The B–H spin correlation in BH₂⁻ from density matrices under an energy cap

BH₂⁻ lies in the yz plane, with z pointing from B along the bisector of its two equal bonds. It has B–H = 1.28 Å and ∠HBH = 97°. Ĥ is the Coulomb Hamiltonian of 6 electrons (2 more are frozen) in 6 orbitals: 2a₁² 1b₂² 3a₁² of Hartree–Fock (RHF) in aug-cc-pVDZ, and the 3 virtual combinations closest to the STO-3G space. Its rounded integrals define a finite-basis problem, not the continuum one. Energies are in mEh, with totals counted from E(RHF) = −25.713 Eh. The Fock levels are 2a₁ −421, 1b₂ −205 (61% on H), 3a₁ −32, 1b₁ 450 (100% on B), 2b₂ 786 (61% on B) and 4a₁ 887 (58% on B). Percentages are uncertified weights of orbitals on sets of like atoms and, below, of vectors in excitations i → a of the RHF determinant (only the largest are listed).

ψ is the lowest of 56 ¹A₁ states (in C₂v), and A is the B–H spin correlation, the scalar product of the valence spins on the two atoms, averaged over the 2 such bonds. Operators are projected on these states. Atomic orbitals are the valence STO-3G functions, projected on the active orbitals and Löwdin-orthogonalized. Enclose ⟨A⟩ in ψ by semidefinite programs over the 135 elements of the one- and two-electron density matrices, given the electron number N, the spin S and an upper bound U on the energy. Bounds are rounded outwards. Widths are taken from the printed bounds; other table entries, intermediate steps and diagnostics use unrounded values.

On the ¹A₁ states, verified factorizations give A₋ = −1 ≤ A ≤ A₊ = 0. Every state has ⟨O†O⟩ ≥ 0 for O ~ aa (D), a†a† (Q) and a†a (G), and ⟨O†O + OO†⟩ ≥ 0 for aaa (T1) and a†aa (T2). For O ~ a†a that keep its spin and spatial symmetry, the eigenstate ψ also obeys 4 Brillouin equations ⟨[Ĥ, O]⟩ = 0 (B) and, being the lowest, stability, ⟨[O†, [Ĥ, O]]⟩ ≥ 0 (St). So ⟨A⟩ lies between the extremes of A over all density matrices that pass these tests and have ⟨Ĥ⟩ ≤ U; no gap is needed. With U = −35.68, from full CI, verified dual solutions give these intervals, whose widths are in units of 0.0737, the distance from RHF's −0.3611 to the uncertified true −0.4348:
conditions | largest block | seconds | energy ≥ | ⟨A⟩ | width
D and occupations ≤ 2 | 10 | 0.082 | −975 | [−2.21, 1.12] | 45
DQ | 10 | 0.10 | −77 | [−0.63, −0.29] | 4.6
DQG | 14 | 0.17 | −40.6 | [−0.491, −0.396] | 1.3
DQG + B | 14 | 0.22 | −40.6 | [−0.489, −0.397] | 1.2
DQG + T1 + T2 | 72 | 1.8 | −35.731 | [−0.4395, −0.4303] | 0.12
DQG + T1 + T2 + B | 72 | 1.7 | −35.731 | [−0.4393, −0.4304] | 0.12

B removes 3.2% of the DQG width. It cannot raise the energy bound, since the relaxed set is closed under orbital rotations. T1 and T2 take the distance from that bound to U from 4.92 to 0.051, for which a square-root law predicts a width of 0.095×√(0.051/4.92) ≈ 0.0097; it is 0.0092. Keeping occupations between 0 and 2, DQG + B gives [−0.51, −0.38] without D, [−0.51, −0.38] without Q and [−0.62, −0.29] without G.

On states of this N and S, with the squares O†O sorted by O's spin, the DQG certificates read, with rounded multipliers, A + 0.491 ⪰ 0.00465(U − Ĥ) + squares, whose mean in ψ includes 36% from triplet G, 33% from singlet G and 18% from singlet D; and −0.396 − A ⪰ 0.00432(U − Ĥ) + squares, whose mean in ψ includes 39% from singlet D, 27% from triplet G and 24% from singlet G. DQG's extreme one-electron density matrices (uncertified) differ most in:
element | at the minimum | in ψ | at the maximum
1b₂–2b₂ | 0.032 | 0.009 | −0.024
2b₂ | 0.042 | 0.020 | 0.013
1b₂ | 1.958 | 1.980 | 1.987
2a₁–4a₁ | 0.026 | 0.011 | 0.004
The minimum has |⟨[Ĥ, O]⟩| = 39 for the rotation of 1b₂ into 2b₂, and a violated doublet T2 condition, led by a†(4a₁) a(4a₁) a(1b₂). The maximum has |⟨[Ĥ, O]⟩| = 44 for the rotation of 1b₂ into 2b₂, and a violated doublet T2 condition, led by a†(1b₁) a(1b₁) a(2b₂).

Looser caps give these intervals, beside the extremes over genuine states under the same cap:
cap U | all ¹A₁ states (uncertified) | DQG | DQG + B | DQG + B + St
none | – | [A₋, A₊] | [A₋, A₊] | [A₋, A₊]
0 (RHF) | [−0.56, −0.32] | [−0.58, −0.31] | [−0.58, −0.31] | [−0.58, −0.32]
−34.8 (CISD) | [−0.454, −0.416] | [−0.50, −0.39] | [−0.493, −0.394] | [−0.493, −0.394]
−35.68 (full CI) | [−0.4366, −0.4330] | [−0.491, −0.396] | [−0.489, −0.397] | [−0.489, −0.397]

The RHF value, −0.36109, is first excluded by DQG, and DQG + T1 + T2 + B proves that correlation in this space lowers ⟨A⟩ by 0.0693 to 0.0783. ⟨A⟩ is negative, as DQ is the first to prove.